Temple and Schur bounds for Ni₄ as an open chain of 4

All 4 sites are Ni²⁺ (s = 1). H = Σ J Sᵢ·Sⱼ over 3 bonds (model values, cm⁻¹):
J = 12 on 1–2, 3–4
J = −7 on 2–3
Bound E(S), the lowest energy of total spin S, and find the ground state's spin.

Bounds are rounded outwards (lower ones down, upper ones up), and the squared elements w and the terms of Schur's sum are rounded up. Errors and differences come from the printed numbers.

With S(…) summing spins, H is H₀ = 12 S₁·S₂ + 12 S₃·S₄ plus V = −7 S₂·S₃. If S(1,2) and S(3,4) have spins a and b, H₀ has Kambe's levels ε = 6 a(a+1) + 6 b(b+1) − 48. Also −7 S₂·S₃ ≥ −7×1×1 = −7.

By Weyl, a sector's nth level is at least its nth ε − 7; ρ is this bound for n = 2. Its first Kambe state has ⟨H⟩ = η ≥ E, where each bond of V adds J × projection factors × the dot product of the groups it joins. V's squared elements w to other states follow from 6j symbols, and only nonzero ones are listed. Temple gives E ≥ η − Σw/(ρ − η) if η < ρ. The Schur complement gives E ≥ L if L < ρ and Σ w/(ε − 7 − L) ≤ η − L.

S = 0, 3 multiplets: (a, b) = (0, 0) at ε = −48, (1, 1) at −24, (2, 2) at 24.
  η = −48 + 0 = −48, and ρ = −31.
  To (1, 1) at −24: w = 7²×4/3 < 65.34
  Temple: E ≥ −48 − 65.34/17 ≥ −51.85.
  Schur: L = −51.23 works, as 65.34/20.23 ≤ 3.23 ≤ 3.23.

S = 1, 6 multiplets: (a, b) = (0, 1) at ε = −36, (1, 0) at −36, (1, 1) at −24, (1, 2) at 0, …
  η = −36 + 0 = −36. The lowest ε is degenerate, so Weyl's E ≥ −43 stands.

Diagonalization certifies −50.2166 ≤ E(0) ≤ −50.2165. Errors from that upper end, relative to η − E ≈ −48 + 50.2165 = 2.2165, with Schur and Ritz keeping the lowest Kambe states exactly:
  Weyl: ≥ −55 (216%)
  Temple: ≥ −51.85 (74%)
  1 state: ≥ −51.23 (46%), ≤ −48 (100%)
  2 states: ≥ −50.2210 (0.20%), ≤ −50.199 (0.79%)
Second-order perturbation theory, −48 − 65.34/24 ≈ −50.72, is too low by 23% of η − E.

For other spins Weyl gives E(2) ≥ −31 from (1, 1), E(3) ≥ −7 from (1, 2), E(4) ≥ 17 from (2, 2). So S = 0 is lowest, by between −43 + 50.2165 = 7.2165 and −36 + 50.2166 = 14.2166 cm⁻¹.